Ground-state bootstrap of three coupled Kerr oscillators

Bosonic modes a, b and c have, with no cut-off on the number of quanta,
  H = a†²a² + 2a†a + b†²b² + 2b†b + c†²c² + 2c†c + (a†b† + ab) + (b†c† + bc).
Bound its lowest eigenvalue E₀ on both sides.

Bounds, including derived ones, are rounded outwards (lower ones down, upper ones up). Widths and growth factors come from the printed numbers, and keep two significant digits.

H conserves a†a − b†b + c†c. Means are taken in a ground state, averaged over all phase rotations that fix H, (a, c) → (c, a) and complex conjugation, so they are real. The equations of motion are
  [a, H] = 2a†a² + 2a + b†
  [b, H] = 2b†b² + a† + 2b + c†
  [c, H] = 2c†c² + b† + 2c
Stationarity, ⟨[O, H]⟩ = 0, gives
  O = ab: 2⟨a†a²b⟩ + 2⟨b†ab²⟩ + ⟨a†a⟩ + 4⟨ab⟩ + ⟨c†a⟩ + ⟨b†b⟩ + 1 = 0
  O = bc: 2⟨b†b²c⟩ + 2⟨c†bc²⟩ + ⟨c†a⟩ + ⟨b†b⟩ + 4⟨bc⟩ + ⟨c†c⟩ + 1 = 0
No operator lowers the ground energy, so ⟨O†[H, O]⟩ ≥ 0:
  O = a: −2⟨a†²a²⟩ − 2⟨a†a⟩ − ⟨ab⟩ ≥ 0
  O = a†: 2⟨a†²a²⟩ + 6⟨a†a⟩ + ⟨ab⟩ + 2 ≥ 0
  O = b: −2⟨b†²b²⟩ − ⟨ab⟩ − 2⟨b†b⟩ − ⟨bc⟩ ≥ 0
  O = b†: 2⟨b†²b²⟩ + ⟨ab⟩ + 6⟨b†b⟩ + ⟨bc⟩ + 2 ≥ 0
  O = a†a: −⟨ab⟩ ≥ 0
  O = a†b: 2⟨a†²b†a²b⟩ − 2⟨a†b†²ab²⟩ − ⟨a†a²b⟩ + 4⟨a†b†ab⟩ − ⟨a†abc⟩ + ⟨b†ab²⟩ − 2⟨b†²b²⟩ − 2⟨ab⟩ − ⟨bc⟩ ≥ 0

For a short certificate, H equals −0.67 + Σ v†Gv, where the positive pivots of G's Gaussian elimination show that it is a sum of squares:
  v = (bc, ab, c†c, b†b, a†a, 1), G = [1.41, 0, 0, 0, 0, 0.494; 0, 1.41, 0, 0, 0, 0.494; 0, 0, 1, −0.705, 0, 0.0409; 0, 0, −0.705, 1, −0.705, −0.0595; 0, 0, 0, −0.705, 1, 0.0409; 0.494, 0.494, 0.0409, −0.0595, 0.0409, 0.3716], pivots ≈ 1.4, 1.4, 1.0, 0.50, 0.012, 0.022
    v†Gv = a†²a² + b†²b² + c†²c² + 1.0818a†a + 0.494(a†b† + ab) + 0.881b†b + 0.494(b†c† + bc) + 1.0818c†c + 0.3716
  v = (b, c†, a†), G = [0.991, 0.288, 0.288; 0.288, 0.0852, 0.084; 0.288, 0.084, 0.0852], pivots ≈ 0.99, 0.0015, 0.0014
    v†Gv = 0.0852a†a + 0.288(a†b† + ab) + 0.084(a†c + c†a) + 0.991b†b + 0.288(b†c† + bc) + 0.0852c†c + 0.1704
  v = (c, a, b†), G = [0.833, −0.084, 0.218; −0.084, 0.833, 0.218; 0.218, 0.218, 0.128], pivots ≈ 0.83, 0.82, 0.0011
    v†Gv = 0.833a†a + 0.218(a†b† + ab) − 0.084(a†c + c†a) + 0.128b†b + 0.218(b†c† + bc) + 0.833c†c + 0.128
So E₀ ≥ −0.67.

By themselves, squares O†O with O above degree 2 add nothing, since their leading terms can't cancel. They count in the rows that impose both ⟨O†O⟩ ≥ 0 and ⟨O†[H, O]⟩ ≥ 0. The table has the least and greatest ⟨H⟩ that the constraints allow, for all O up to a degree, from exactly checked semidefinite duals. The width between them is relative to 0.530, the best upper bound's gain over the best coherent state, whose energy is about 0.

constraints | free moments | lower | upper | width | seconds
squares only | 17 | −0.546 | none | — | 0.1
both, degree 2 | 32 | −0.544 | −0.440 | 0.20 | 0.2
both, degree 3 | 76 | −0.5302040 | −0.530137 | 1.3×10⁻⁴ | 1
both, degree 4 | 147 | −0.530200462 | −0.530200461 | 1.9×10⁻⁹ | 10

A trial state with 18 oscillator states a mode gives E₀ ≤ −0.530200461. With constraints left out at degree 3, each bound's distance from the opposite end of the best interval, [−0.530200462, −0.530200461], grows by the factor in brackets:

restriction | lower | upper
O above degree 2 only annihilates | −0.5391 (×2500) | −0.469 (×960)
O above degree 2 has at most one creation operator | −0.530219 (×5.2) | −0.478 (×820)
no O above degree 2 mixes modes | −0.5319 (×480) | −0.475 (×870)
⟨O†[H, O]⟩ ≥ 0 only to degree 2, stationarity kept | −0.5302046 (×1.2) | −0.478 (×820)
⟨O†O⟩ only to degree 2 | −0.5366 (×1800) | −0.52942 (×12)

With ⟨H⟩ at most the trial state's energy, the constraints bound other means, beside uncertified values.

mean of | certified at degree 3 | an optimum with squares only
a†a | [0.07049, 0.07051] | 0.076
b†b | [0.14098, 0.14101] | 0.15
a†²a² | [0.004148, 0.004152] | 0.0057
a†b† + ab | [−0.56133, −0.56130] | −0.59
a†b†ab | [0.08057, 0.08058] | 0.089

The vacuum gives E₀ ≤ 0. On the Fock states |0, 0, 0⟩, |0, 1, 1⟩, |1, 1, 0⟩, |1, 2, 1⟩, |2, 2, 0⟩,
  H = [0, 1, 1, 0, 0; 1, 4, 0, √2, 0; 1, 0, 4, √2, 2; 0, √2, √2, 10, 0; 0, 0, 2, 0, 12],
and the vector (1, −0.24, −0.26, 0.07, 0.04) gives E₀ ≤ −0.505. The ratio ⟨a†²a²⟩/⟨a†a⟩² is in [0.8343, 0.8357], so the number distribution is narrower than Poisson's. The covariance of a†a and b†b is positive, in [0.07062, 0.07065].